Forces and potentials from energy bounds for ¹A₁ and ³E in two electrons on charges 1, 1, 1 and 1/2 (regular tetrahedron, R = 2 bohr)

Two electrons move in the continuum around fixed point charges: X(1), X(2), X(3) and X(4) form a regular tetrahedron of edge R, where R = 2. In atomic units Ĥ = h₁ + h₂ + 1/r₁₂, with h = −∇²/2 − 1/r_X(1) − 1/r_X(2) − 1/r_X(3) − (1/2)/r_X(4). Energies omit the Coulomb energy among the centres, 3·(1/2)/2 + 3·1/2 = 2.25. The point group is C3v, with X(1) at (0.58, 1.00, −0.23), X(2) at (0.58, −1.00, −0.23), X(3) at (−1.15, 0, −0.23) and X(4) at (0, 0, 1.40). In each of the sectors ¹A₁ (totally symmetric) and ³E (transforming like x), the levels are E₀ ≤ E₁ ≤ …, with each multiplet counted once. What does an enclosure of E₀ prove about the exact state?

Bounds are rounded outwards (lower ones and ρ down, upper ones up), and the factor 2λ + 2c − s is rounded up. Relative widths come from the printed numbers.

Certified lower bounds on the levels of h include −2.0054 (1a₁), −1.3447 (1e), −1.1425 (2a₁), −0.8279 (3a₁), −0.7025 (2e) and −0.6468 (3e). Their sums bound the levels of Ĥ, as the repulsion is positive. Bazley's projection, 1/r₁₂ ≥ (Q r₁₂ Q)⁻¹ with Q spanned by the pairs of 35 orbitals, restores part of it:

sector | some low configurations without repulsion | Bazley's E₀ ≥ | Bazley's E₁ ≥
¹A₁ | (1a₁)² −4.0108, 1a₁ 2a₁ −3.1479, 1a₁ 3a₁ −2.8333 | −3.4079 | −2.6652
³E | 1a₁ 1e −3.3501, 1a₁ 2e −2.7079, 1a₁ 3e −2.6522 | −2.9265 | −2.3960

A normalized ψ of K correlated Gaussians has λ = ⟨Ĥ⟩ and r = (Ĥ − λ)ψ. Even with half its kinetic energy, h is certified to stay above −2.6. So with T the electrons' kinetic energy and any s > 0, Ĥ + c ≥ (T + s)/2 for c = 5.2 + s/2. Given ρ ≤ E₁ and μ ≥ ⟨r|(Ĥ + c)⁻¹|r⟩, the weighted Temple inequality bounds λ − E₀ by ε = μ(ρ + c)/(ρ − λ). Where Bazley's bound on E₀ is closer, ε is the distance to that. The part χ of ψ orthogonal to the exact state lies above ρ and has ⟨χ|Ĥ − E₀|χ⟩ ≤ ε, so ‖χ‖² ≤ b = ε/(ρ − λ) and ⟨χ|T|χ⟩ ≤ τ = 2ε + (2λ + 2c − s)b. By hydrogen's inequality ⟨χ|1/r|χ⟩ ≤ ‖χ‖‖∇χ‖, its 1/r₁₂ is at most √(bτ), and its Σ1/r over both electrons twice that. For an operator A ≥ 0, √⟨A⟩ obeys the triangle inequality, so the exact mean lies between the two values (√⟨ψ|A|ψ⟩ ± √⟨χ|A|χ⟩)², once the larger is divided by 1 − b. Each step is rounded outwards, with μ covering the rounding of λ, and each ± has one more unit in its last digit for the rounding of the root before it. Each Σ1/r is averaged over equivalent centres.

¹A₁ has ρ = −2.666, s = 1 and c = 5.7. Some smaller bases give:

K | λ | μ | ε | b | τ | √(T in ψ) ± √τ | exact T
16 | −3.38160 | 0.00112 | 0.00475 | 0.00664 | 0.0337 | 1.076 ± 0.185 | [0.79, 1.61]
32 | −3.381977 | 0.000144 | 0.000611 | 0.000854 | 0.00434 | 1.0765 ± 0.0660 | [1.02, 1.31]
64 | −3.3820254 | 1.35×10⁻⁵ | 0.0000573 | 8.01×10⁻⁵ | 0.000407 | 1.0766 ± 0.0203 | [1.115, 1.204]

At K = 128 (73 s), λ = −3.38202979 and μ = 1.79×10⁻⁶. Rounding up, ε = 0.00000759, b = 0.00000759/0.71602979 = 1.07×10⁻⁵, τ = 2·0.00000759 + 3.64·1.07×10⁻⁵ = 5.42×10⁻⁵ and √(bτ) = 2.41×10⁻⁵.

A | mean in ψ | its root ± √(bound in χ) | exact mean | relative width
T | 1.158999 | 1.07657 ± 0.00738 | [1.143, 1.175] | 2.8%
1/r₁₂ | 0.563640 | 0.75076 ± 0.00492 | [0.556, 0.572] | 2.8%
Σ1/r_X(1) | 1.503652 | 1.22623 ± 0.00696 | [1.486, 1.521] | 2.3%
Σ1/r_X(4) | 1.187426 | 1.08969 ± 0.00696 | [1.172, 1.203] | 2.6%

³E has ρ = −2.396, s = 1 and c = 5.7. Some smaller bases give:

K | λ | μ | ε | b | τ | √(T in ψ) ± √τ | exact T
16 | −2.9138 | 0.00242 | 0.0127 | 0.0246 | 0.139 | 1.218 ± 0.374 | [0.7, 2.6]
32 | −2.91471 | 0.000381 | 0.00243 | 0.00469 | 0.0264 | 1.218 ± 0.164 | [1.11, 1.92]
64 | −2.914850 | 5.54×10⁻⁵ | 0.000353 | 0.000681 | 0.00383 | 1.2179 ± 0.0620 | [1.33, 1.64]

At K = 128 (69 s), λ = −2.9148683 and μ = 9.81×10⁻⁶. Rounding up, ε = 0.0000625, b = 0.0000625/0.5188683 = 0.000121, τ = 2·0.0000625 + 4.58·0.000121 = 0.000680 and √(bτ) = 0.000287.

A | mean in ψ | its root ± √(bound in χ) | exact mean | relative width
T | 1.48335 | 1.2179 ± 0.0262 | [1.42, 1.55] | 8.8%
1/r₁₂ | 0.41347 | 0.6430 ± 0.0171 | [0.391, 0.436] | 11%
Σ1/r_X(1) | 1.42934 | 1.1956 ± 0.0241 | [1.37, 1.49] | 8.4%
Σ1/r_X(4) | 1.04736 | 1.0234 ± 0.0241 | [0.998, 1.098] | 9.5%

The total energy E is E₀ ∈ [λ − ε, λ] plus the centres' own 2.25. The virial theorem gives the force on a uniform stretch, −R dE/dR = E + ⟨T⟩:

state | E | E + ⟨T⟩ | dE/dR | the frame tends to
¹A₁ | [−1.1321, −1.1320] | [0.0109, 0.0430] | [−0.022, −0.005] | expand
³E | [−0.6650, −0.6648] | [0.7550, 0.8852] | [−0.443, −0.377] | expand

The exact means are ordered (with overlapping ones in braces) as follows.
T: ¹A₁ < ³E
1/r₁₂: ³E < ¹A₁
Σ1/r_X(1): {³E, ¹A₁}
Σ1/r_X(4): ³E < ¹A₁